Ground-state bootstrap of a loop of three Josephson junctions

Superconducting islands 1 and 2 and the ground, 0, are joined by the junctions 1–0, 1–2 (two pairs at a time, flux phase π) and 2–0. A junction of the default area, 1, has capacitance C and Josephson energy 3, in units of e²/2C. A further capacitance C joins 1–2. H = 4nᵀc⁻¹n + V, where c is the capacitance matrix in units of C, nⱼ = −i ∂/∂φⱼ counts Cooper pairs, with no cut-off, and
  V = −3 cos φ₁ − 3 cos φ₂ + 3 cos(2φ₁ − 2φ₂).
Bound the ground energy E₀ on both sides.

Bounds are rounded outwards (lower ones down, upper ones up). Gaps and growth factors come from the printed numbers, and keep two significant digits.

Here c = [3, −2; −2, 3], so the charging energy is 2.4n₁² + 3.2n₁n₂ + 2.4n₂². The ground state is invariant under (φ₁, φ₂) → (−φ₁, −φ₂) and (φ₁, φ₂) → (φ₂, φ₁). For an angle θ, write i[H, θ] = 2κm with [θ, m] = i, and V′ = i[m, V]. The stationarity of m sin tθ is the recursion 2κt⟨m cos tθ m⟩ = ⟨V′ sin tθ⟩ − ½κt³⟨cos tθ⟩. For instance, at t = 1:
  θ = 2φ₁ − 2φ₂: κ = 6.4, m = 0.25n₁ − 0.25n₂, V′ = 0.75 sin φ₁ − 0.75 sin φ₂ − 3 sin(2φ₁ − 2φ₂)
    ⟨m cos θ m⟩ = (−60 + 15⟨cos(2φ₁ − φ₂)⟩ + 15⟨cos(φ₁ − 2φ₂)⟩ − 128⟨cos(2φ₁ − 2φ₂)⟩ − 15⟨cos(3φ₁ − 2φ₂)⟩ − 15⟨cos(2φ₁ − 3φ₂)⟩ + 60⟨cos(4φ₁ − 4φ₂)⟩)/512
  θ = φ₁: κ = 2.4, m = (3n₁ + 2n₂)/3, V′ = 3 sin φ₁ + 2 sin φ₂ − 2 sin(2φ₁ − 2φ₂)
    ⟨m cos θ m⟩ = (15 − 12⟨cos φ₁⟩ − 15⟨cos 2φ₁⟩ − 10⟨cos(φ₁ + φ₂)⟩ + 10⟨cos(φ₁ − φ₂)⟩ − 10⟨cos(φ₁ − 2φ₂)⟩ + 10⟨cos(3φ₁ − 2φ₂)⟩)/48

For a real periodic F, H is the local energy ε = (H exp F)/exp F plus a positive form in the operators ∂ⱼ − ∂ⱼF. Take
  F = 0.6 cos φ₁ + 0.6 cos φ₂ − 0.3 cos(2φ₁ − 2φ₂)
  ∂₁F = −0.6 sin φ₁ + 0.6 sin(2φ₁ − 2φ₂)
  ∂₂F = −0.6 sin φ₂ − 0.6 sin(2φ₁ − 2φ₂)
  ε = −1.152 − 1.56 cos φ₁ − 1.56 cos φ₂ + 0.432 cos 2φ₁ + 0.576 cos(φ₁ + φ₂) − 0.576 cos(φ₁ − φ₂) + 0.432 cos 2φ₂ + 0.288 cos(2φ₁ − φ₂) + 0.288 cos(φ₁ − 2φ₂) + 1.08 cos(2φ₁ − 2φ₂) − 0.288 cos(3φ₁ − 2φ₂) − 0.288 cos(2φ₁ − 3φ₂) + 0.288 cos(4φ₁ − 4φ₂)
A sum of squares proves ε ≥ −3.87, so E₀ ≥ −3.87. With more harmonics,
  F = 0.7 cos φ₁ + 0.7 cos φ₂ − 0.04 cos 2φ₁ − 0.02 cos(φ₁ + φ₂) − 0.03 cos(φ₁ − φ₂) − 0.04 cos 2φ₂ − 0.32 cos(2φ₁ − 2φ₂)
  ε = −1.52136 − 1.1128 cos φ₁ − 1.1128 cos φ₂ + 0.16304 cos 2φ₁ + 0.62016 cos(φ₁ + φ₂) − 0.87552 cos(φ₁ − φ₂) + 0.16304 cos 2φ₂ − 0.1344 cos 3φ₁ − 0.1456 cos(2φ₁ + φ₂) + 0.4312 cos(2φ₁ − φ₂) − 0.1456 cos(φ₁ + 2φ₂) + 0.4312 cos(φ₁ − 2φ₂) − 0.1344 cos 3φ₂ + 0.00768 cos 4φ₁ + 0.0064 cos(3φ₁ + φ₂) + 0.00192 cos(3φ₁ − φ₂) + 0.01184 cos(2φ₁ + 2φ₂) + 0.94248 cos(2φ₁ − 2φ₂) + 0.0064 cos(φ₁ + 3φ₂) + 0.00192 cos(φ₁ − 3φ₂) + 0.00768 cos 4φ₂ − 0.3584 cos(3φ₁ − 2φ₂) − 0.3584 cos(2φ₁ − 3φ₂) + 0.04096 cos(4φ₁ − 2φ₂) + 0.03072 cos(3φ₁ − 3φ₂) + 0.04096 cos(2φ₁ − 4φ₂) + 0.32768 cos(4φ₁ − 4φ₂)
Now ε ≥ −3.53, so E₀ ≥ −3.53.

At level L, an operator O combines products of up to L of V's exponentials, and of up to L − 1 with one nⱼ. Every state has ⟨O†O⟩ ≥ 0, and the ground state is stationary and has ⟨O†[H, O]⟩ ≥ 0 too. The least and greatest ⟨H⟩ that they allow bound E₀, by exactly checked semidefinite duals. The gap is from the lower bound to the best trial energy, relative to the energy gained from V, −E₀ ≈ 3.04.

L | operators | lower, from ⟨O†O⟩ alone | lower | upper | gap | seconds
1 | 9 | −4.67 | −4.43 | none | 0.46 | 0.1
2 | 39 | −3.093 | −3.058 | −1.33 | 0.0062 | 0.3
3 | 103 | −3.0476 | −3.039316 | −2.57 | 1.3×10⁻⁵ | 4

Trial states give E₀ ≤ −2.46 (a product state) and E₀ ≤ −3.039277 (all |nⱼ| ≤ 15). With constraints left out at level 3:

restriction | lower | distance from the best trial energy grows by
no exponential multiplies an nⱼ | −3.075 | ×920
⟨O†[H, O]⟩ ≥ 0 only at level 2, stationarity kept | −3.0432 | ×100
no product of three exponentials | −3.03983 | ×14
no new operator uses 2φ₁ − 2φ₂ | −3.0441 | ×120
no new operator uses φ₁ or φ₂ | −3.056 | ×430

The constraints bound other means too. The last two columns are uncertified.

mean of | certified at level 3, with ⟨H⟩ ≤ the trial energy | an optimum of ⟨O†O⟩ ≥ 0 at level 1 | product state
cos φ₁ | [0.5929, 0.5940] | 0.75 | 0.63
cos(2φ₁ − 2φ₂) | [−0.34062, −0.33999] | −0.56 | 0.029
n₁² | [0.5129, 0.5157] | 0.57 | 0.25
n₁n₂ | [−0.2905, −0.2884] | −0.37 | 0 within 10⁻⁴

Second-order perturbation theory gives −4.45, which is provably too low. The harmonic approximation min V + ½Σω, with min V ≈ −7.416 and ω ≈ 4.28, 6.32, gives −2.116, which is provably too high.